Closed-walk bounds for the Kitaev model on a 1/7-depleted honeycomb lattice, K = (1, 1, 1)

Spins 1/2, with their three Pauli matrices Γ, sit on an infinite honeycomb lattice with 1/7 of its sites removed. Its 2D cell has twelve sites (A1 to A6, B1 to B6), and B6(−1,0) is B6 shifted by (−1,0) cells. Each cell's 15 bonds form three symmetry classes:
class 1, K₁ = 1: A1–B1, A2–B2, A3–B3, A4–B4, A5–B6(−1,0), A6–B5 (making dimers)
class 2, K₂ = 1: A1–A2, A1–A6, A2–A3, A3–A4, A4–A5, A5–A6 (making hexagons)
class 3, K₃ = 1: B1–B4(1,−1), B2–B6, B3–B5(0,1) (making dimers)
A site uses a different Γ for each of its bonds in H = Σ K ΓᵢΓⱼ. Bound the ground-state energy per site, e, without assuming a flux sector.

Bounds are rounded outwards (lower ones down, upper ones up), and any percentage after “over” down. Gaps come from the printed bounds.

Kitaev's mapping turns H into free Majorana fermions with conserved bond signs uᵢⱼ = −uⱼᵢ = ±1. For the best signs, e = −⟨|ε|⟩/2, averaged over the eigenvalues ε of Mᵢⱼ = iKuᵢⱼ. Row sums show |ε| ≤ 3. The moments μₙ = ⟨εⁿ⟩ count closed walks, and odd loops cancel against their reverses. Let w₁ be the mean product of iu around these loops, from −1 (π flux) to 1:
w₁: A1–A2–A3–A4–A5–A6, one hexagon a cell
With ΣK² = 3 at A1 and 2 at B1,
  μ₂ = 5/2
  μ₄ = 21/2
  μ₆ = 52 + w₁
  μ₈ = 557/2 + 16w₁
  μ₁₀ = 3115/2 + 170w₁

Cauchy–Schwarz gives e ≥ −√μ₂/2 ≥ −0.7906. An even polynomial that touches t = |ε| from above at 1 and 5/2 uses more:
  1475 + 2211t² − 272t⁴ + 16t⁶ − 3430t = (t − 1)²(2t − 5)²(59 + 28t + 4t²) ≥ 0.
Averaging gives 3430⟨|ε|⟩ ≤ 9957/2 + 16w₁, which is at most 9989/2, at w₁ = 1. So e ≥ −1427/1960 > −0.7281.

For a trial sector, take u = 1 along each bond as listed, but −1 on A5–B6(−1,0) and B1–B4(1,−1), repeated in every cell. Then w₁ = 1, and this sector has μ₄ = 21/2 and μ₆ = 53. Hölder's inequality gives e ≤ −√(μ₂³/μ₄)/2 ≤ −0.6099, and polynomials under |ε| of degree 8, 12, 16, 20 and 60 give −0.6688, −0.6875, −0.6957, −0.7005 and −0.7051. An uncertified band sum is −0.7054.

Any even polynomial above |ε| on [0, 3] bounds e from below once every loop is given its worst flux. A linear program picks one of each degree, and Sturm's theorem checks it. The last two columns describe the uncertified optimum.
degree | loop types | e ≥ | relative gap to −0.7051 | touches at t | w₁
2 | 0 | −0.7906 | 12% | 1.6 | –
4 | 0 | −0.7544 | 7.0% | 1.4, 3.0 | –
6 | 1 | −0.7262 | 3.0% | 1.0, 2.3 | 1
8 | 1 | −0.7206 | 2.2% | 0.9, 2.2, 3.0 | 1
10 | 1 | −0.7112 | 0.87% | 0.6, 1.7, 2.5 | 1
12 | 2 | −0.7102 | 0.72% | 0.6, 1.7, 2.5, 3.0 | 1
14 | 2 | −0.7079 | 0.40% | 0.5, 1.4, 1.9, 2.5 | 1
16 | 3 | −0.7076 | 0.35% | 0.5, 1.4, 1.9, 2.5, 3.0 | 1
18 | 5 | −0.7070 | 0.27% | 0.5, 1.2, 1.8, 2.2, 2.5 | 1
20 | 7 | −0.7069 | 0.26% | 0.5, 1.2, 1.7, 2.1, 2.5, 3.0 | 1

The best lower bound is the table's entry for degree 20, from a separate polynomial that isn't printed. So −0.7069 ≤ e ≤ −0.7051. At degree 20, and using that two loops' signs can fix a third's, w₁ ≤ 0.19 would force e ≥ −0.7050, so over 59% of those hexagons have zero flux.